Anticommuting sets for the transverse-field Ising model on an infinite decorated chain of four sites per cell

Each site has a spin ½ with Pauli matrices X, Y, Z, and a string is a product of these. H is the sum of h over all shifts of the site numbers by multiples of 4. Enclose the ground-state energy per cell, e₀, for
  (a) h = Z₁Z₂ + Z₂Z₄ + 3Z₃Z₄ + Z₃Z₆ + Z₃Z₇ − 2X₁ − 3X₂ − 3X₃ − 2X₄
  (b) h = 4Z₁Z₂ + 4Z₂Z₄ + 4Z₃Z₄ + 4Z₃Z₆ + 4Z₃Z₇ − 5X₁ − 5X₂ − 5X₃ − 5X₄
  (c) h = −4Z₁Z₂ − 4Z₂Z₄ − 4Z₃Z₄ − 4Z₃Z₆ − 4Z₃Z₇ − X₁ − X₂ − X₃ − X₄

Bounds are rounded outwards (lower ones down, upper ones up). Percentages come from the rounded numbers as printed.

(a) Giving each term its own lowest eigenvalue, e₀ ≥ −17. After averaging the state over shifts, a string and its shifts have the same mean. These terms anticommute:
  Z₁Z₂ with X₁, X₂
  Z₂Z₄ with X₂, X₄
  Z₃Z₄ with X₃, X₄
  Z₃Z₆ with X₃, X₆
  Z₃Z₇ with X₃, X₇
A sum Σ aP of mutually anticommuting strings squares to Σ a², so it is at least −√(Σ a²). Splitting the terms into such groups,
  −2X₁ + Z₁Z₂ ≥ −√(4 + 1) = −√5
  −3X₃ + 3Z₃Z₄ ≥ −√(9 + 9) = −3√2
  −2X₄ + Z₂Z₄ ≥ −√(4 + 1) = −√5
  −3X₆ + Z₃Z₆ ≥ −√(9 + 1) = −√10
  Z₃Z₇ ≥ −1
and e₀ ≥ −1 − 3√2 − 2√5 − √10 ≥ −12.8771.

Putting a = ⟨P⟩ gives Σ⟨P⟩² ≤ 1 on any such set. These inequalities can be added with weights, even where the sets overlap. The weighted sets
  5 × {Z₁Z₂, X₁}
  4 × {Z₂Z₄, X₂}
  5 × {Z₃Z₄, X₃}
  6 × {Z₃Z₄, X₄}
  4 × {Z₃Z₆, X₆}
  4 × {Z₃Z₇, X₃}
add up to 5⟨Z₁Z₂⟩² + 4⟨Z₂Z₄⟩² + 11⟨Z₃Z₄⟩² + 4⟨Z₃Z₆⟩² + 4⟨Z₃Z₇⟩² + 5⟨X₁⟩² + 8⟨X₂⟩² + 9⟨X₃⟩² + 6⟨X₄⟩² ≤ 28. By Cauchy–Schwarz, with each squared coupling divided by its coefficient in that sum,
  ⟨h⟩² ≤ 28·(1/5 + 1/4 + 9/11 + 1/4 + 1/4 + 4/5 + 9/8 + 9/9 + 4/6) = 9905/66,
so e₀ ≥ −12.2506.

For an upper bound, start from the state with X₁ = X₂ = X₃ = X₄ = 1, repeated every four sites. With c = cos θ and s = sin θ, U = exp(iθG/2) has U†PU = cP + i·sPG if P anticommutes with G. Apply U, with all its repeats, in turn for
  G = Z₃Y₄, c₁ = 15/17, s₁ = −8/17
  G = Y₂Z₄, c₂ = 40/41, s₂ = −9/41
  G = Y₁Z₂, c₃ = 40/41, s₃ = −9/41
Only products of the fixed strings have nonzero means in the starting state, so ⟨Z₁Z₂⟩ = s₃ = −9/41, ⟨Z₂Z₄⟩ = s₂ = −9/41, ⟨Z₃Z₄⟩ = s₁ = −8/17, ⟨Z₃Z₆⟩ = ⟨Z₃Z₇⟩ = 0, ⟨X₁⟩ = c₃ = 40/41, ⟨X₂⟩ = c₂c₃ = 1600/1681, ⟨X₃⟩ = c₁ = 15/17, ⟨X₄⟩ = c₁c₂ = 600/697. This gives ⟨h⟩ = −9/41 − 9/41 + 3·(−8/17) − 2·(40/41) − 3·(1600/1681) − 3·(15/17) − 2·(600/697) ≤ −11.0261.

Hence −12.2506 ≤ e₀ ≤ −11.0261, a gap of 11% of the trial energy's depth below the spectrum's mean (at 0). A ring of 12 sites gives −11.274 (uncertified).

(b) Term by term, e₀ ≥ −40. Grouping the terms,
  −5X₁ + 4Z₁Z₂ ≥ −√(25 + 16) = −√41
  −5X₂ + 4Z₂Z₄ ≥ −√(25 + 16) = −√41
  −5X₃ + 4Z₃Z₆ ≥ −√(25 + 16) = −√41
  −5X₄ + 4Z₃Z₄ ≥ −√(25 + 16) = −√41
  4Z₃Z₇ ≥ −4
and e₀ ≥ −4 − 4√41 ≥ −29.6125.

The weighted sets
  7 × {Z₁Z₂, X₁}
  4 × {Z₂Z₄, X₂}
  2 × {Z₂Z₄, X₄}
  6 × {Z₃Z₄, X₄}
  2 × {Z₃Z₆, X₃}
  4 × {Z₃Z₆, X₆}
  6 × {Z₃Z₇, X₃}
add up to 7⟨Z₁Z₂⟩² + 6⟨Z₂Z₄⟩² + 6⟨Z₃Z₄⟩² + 6⟨Z₃Z₆⟩² + 6⟨Z₃Z₇⟩² + 7⟨X₁⟩² + 8⟨X₂⟩² + 8⟨X₃⟩² + 8⟨X₄⟩² ≤ 31. By Cauchy–Schwarz,
  ⟨h⟩² ≤ 31·(16/7 + 16/6 + 16/6 + 16/6 + 16/6 + 25/7 + 25/8 + 25/8 + 25/8) = 134881/168,
so e₀ ≥ −28.3349.

For an upper bound, start from the uniform mixture with X₁ = X₄ = 1, Z₃Z₆ = Z₃Z₇ = −1, repeated every four sites. Apply U, with all its repeats, in turn for
  G = Z₃Y₄, c₁ = 3/5, s₁ = −4/5
  G = Z₃Y₆, c₂ = 4/5, s₂ = 3/5
  G = Y₁Z₂, c₃ = 15/17, s₃ = −8/17
Then ⟨Z₁Z₂⟩ = s₃ = −8/17, ⟨Z₂Z₄⟩ = s₁c₂ = −16/25, ⟨Z₃Z₄⟩ = s₁ = −4/5, ⟨Z₃Z₆⟩ = −c₂ = −4/5, ⟨Z₃Z₇⟩ = −1, ⟨X₁⟩ = c₃ = 15/17, ⟨X₂⟩ = s₂c₃ = 9/17, ⟨X₃⟩ = 0, ⟨X₄⟩ = c₁ = 3/5. This gives ⟨h⟩ = 4·(−8/17) + 4·(−16/25) + 4·(−4/5) + 4·(−4/5) + 4·(−1) − 5·(15/17) − 5·(9/17) − 5·(3/5) ≤ −24.9011.

Hence −28.3349 ≤ e₀ ≤ −24.9011, a gap of 14% of the trial energy's depth below the spectrum's mean (at 0). A ring of 12 sites, which the trial state does not fit, gives −24.285.

(c) Term by term, e₀ ≥ −24. Grouping the terms,
  −X₁ − 4Z₁Z₂ ≥ −√(1 + 16) = −√17
  −X₂ − 4Z₂Z₄ ≥ −√(1 + 16) = −√17
  −X₃ − 4Z₃Z₆ ≥ −√(1 + 16) = −√17
  −X₄ − 4Z₃Z₄ ≥ −√(1 + 16) = −√17
  −4Z₃Z₇ ≥ −4
and e₀ ≥ −4 − 4√17 ≥ −20.4925.

The weighted sets
  3 × {Z₁Z₂, X₁}
  2 × {Z₂Z₄, X₂}
  1 × {Z₂Z₄, X₄}
  3 × {Z₃Z₄, X₄}
  1 × {Z₃Z₆, X₃}
  2 × {Z₃Z₆, X₆}
  3 × {Z₃Z₇, X₃}
add up to 3⟨Z₁Z₂⟩² + 3⟨Z₂Z₄⟩² + 3⟨Z₃Z₄⟩² + 3⟨Z₃Z₆⟩² + 3⟨Z₃Z₇⟩² + 3⟨X₁⟩² + 4⟨X₂⟩² + 4⟨X₃⟩² + 4⟨X₄⟩² ≤ 15. By Cauchy–Schwarz,
  ⟨h⟩² ≤ 15·(16/3 + 16/3 + 16/3 + 16/3 + 16/3 + 1/3 + 1/4 + 1/4 + 1/4) = 1665/4,
so e₀ ≥ −3√185/2 ≥ −20.4023.

For an upper bound, take these blocks side by side (unnormalized, with Z = 1 on ↑), repeated every four sites:
  7|↑↑⟩ + |↓↑⟩ on sites 1 and 2, with ⟨X₁⟩ = 7/25, ⟨X₂⟩ = 0, ⟨Z₂⟩ = 1, ⟨Z₁Z₂⟩ = 24/25
  |↑↑⟩ on sites 3 and 4, with ⟨X₃⟩ = ⟨X₄⟩ = 0, ⟨Z₃⟩ = ⟨Z₄⟩ = ⟨Z₃Z₄⟩ = 1
A term's mean is the product of its parts' means in the blocks. This gives ⟨h⟩ = −4·(24/25) − 4 − 4 − 4 − 4 − 7/25 = −20.12.

Hence −20.4023 ≤ e₀ ≤ −20.12, a gap of 1.4% of the trial energy's depth below the spectrum's mean (at 0). A ring of 12 sites gives −20.259.